Stability against breakup of p p π⁻ π⁻ μ⁻

Five point charges move in continuous three-dimensional space, with H = Σ pᵢ²/2mᵢ + Σᵢ<ⱼ qᵢqⱼ/rᵢⱼ and ħ = 1. Particles 1 to 5 are p, p, π⁻, π⁻, μ⁻, with charges +1, +1, −1, −1, −1 and masses 8.88, 8.88, 1.321, 1.321, 1 in muon masses, so that energies are in muonic hartree. Only Coulomb forces act, and nothing decays. E is the bottom of the spectrum, at zero total momentum, with identical particles symmetric in space. Labels such as 13 name groups of particles. Is there a bound state, and by how much?

All bounds are rounded outwards (lower ones down, upper ones up). Percentages come from the printed numbers and, except the first trial function's, are rounded down.

By the HVZ theorem the continuum starts at the lowest breakup into two fragments. A trial energy proves binding only against lower bounds on those. A fragment with no attraction counts as 0, and a pair with attraction −g/r and ν = 1/mᵢ + 1/mⱼ has −g²/(2ν). Triples are bounded below by a verified local energy (Barta) or by their pairs, and quadruples by a splitting into triples or by H₂'s clamped-nuclei curve. Upper bounds come from Gaussians or from their own breakups. Rounded outwards:
13 (p π⁻), 14, 23, 24: g = 1, ν = 1/8.88 + 1/1.321, energy [−0.57497, −0.57496]
15 (p μ⁻), 25: g = 1, ν = 1/8.88 + 1, energy [−0.44940, −0.44939]
123 (p p π⁻), 124: [−0.62927, −0.62737], at least 9.1% below its pair 13
125 (p p μ⁻): [−0.49590, −0.49438], at least 10% below its pair 15
134 (p π⁻ π⁻), 234: [−0.60629, −0.60305], at least 4.8% below its pair 13
135 (p π⁻ μ⁻), 145, 235, 245: [−0.57663, −0.57496], not shown to be below its pair 13
1234 (p p π⁻ π⁻): [−1.31083, −1.22561]
1235 (p p π⁻ μ⁻), 1245: [−1.29306, −1.09553]
1345 (p π⁻ π⁻ μ⁻), 2345: [−0.80170, −0.60305]

The breakups, up to symmetry, are:
fragments | their charges | energy
1234 + 5 | 0, −1 | [−1.31083, −1.22561]
135 + 24 | −1, 0 | [−1.15160, −1.14992]
1235 + 4 | 0, −1 | [−1.29306, −1.09553]
134 + 25 | −1, 0 | [−1.05569, −1.05244]
123 + 45 | +1, −2 | [−0.62927, −0.62737]
1345 + 2 | −2, +1 | [−0.80170, −0.60305]
125 + 34 | +1, −2 | [−0.49590, −0.49438]
345 + 12 | −3, +2 | 0
The threshold is in [−1.31083, −1.22561].

A first trial function is exp(−Σ aᵢⱼrᵢⱼ²), with a₁₃ = a₁₄ = a₂₃ = a₂₄ = 0.16, a₁₅ = a₂₅ = 0.0015 and the rest zero. Its kinetic energy is (3/2)Σaν ≈ (3/2)(4 × 0.16 × 0.8696 + 2 × 0.0015 × 1.113) ≈ 0.840. Each ⟨1/r⟩ is √(8/(πΩ)), where Ω is the pair's resistance in a network of conductances aᵢⱼ: Ω₁₂ = 6.221, Ω₁₃ = Ω₁₄ = Ω₂₃ = Ω₂₄ = 4.680, Ω₁₅ = Ω₂₅ = 334.9, Ω₃₄ = 6.250, Ω₃₅ = Ω₄₅ = 336.5. The potential energy is 0.6398 − 4 × 0.7376 − 2 × 0.08720 + 0.6383 + 2 × 0.08699 ≈ −1.673. The total, about −0.833, is 36% short of −1.31083.

Sums of such Gaussians, symmetrized and with every aᵢⱼ locally optimized as a random search adds terms, under a growing cap on their widths, give in ball arithmetic the upper bounds U. Margins are relative, and rounded down.
Gaussians | U | margin below −1.31083 | below −1.22561 (no proof) | seconds
1 | −1.066 | −18.7% | −13.1% | 0.07
4 | −1.192 | −9.07% | −2.75% | 0.4
12 | −1.218 | −7.09% | −0.621% | 1.1
35 | −1.24444 | −5.07% | 1.53% | 2.4
100 | −1.24924 | −4.70% | 1.92% | 6.8
300 | −1.25008 | −4.64% | 1.99% | 36

The best U is 0.024 below the fragments' own upper bound, but two upper bounds prove nothing. Binding stays unproved until 1234 + 5 and 1235 + 4 can be shown to lie above −1.25008. A separate splitting of H into triples gives E ≥ −2.1478, so the binding energy is at most 0.923.

In the last trial state (⟨1/r⟩ is rounded so as to raise the energy, and ⟨r⟩ is uncertified):
pairs | qᵢqⱼ | ⟨1/r⟩ | ⟨r⟩ | ⟨r⟩ of the pair alone
12 | +1 | 0.61603 | 1.92 | –
13, 14, 23, 24 | −1 | 0.83933 | 1.85 | 1.30
15, 25 | −1 | 0.49440 | 3.44 | 1.67
34 | +1 | 0.51204 | 2.56 | –
35, 45 | +1 | 0.35897 | 3.94 | –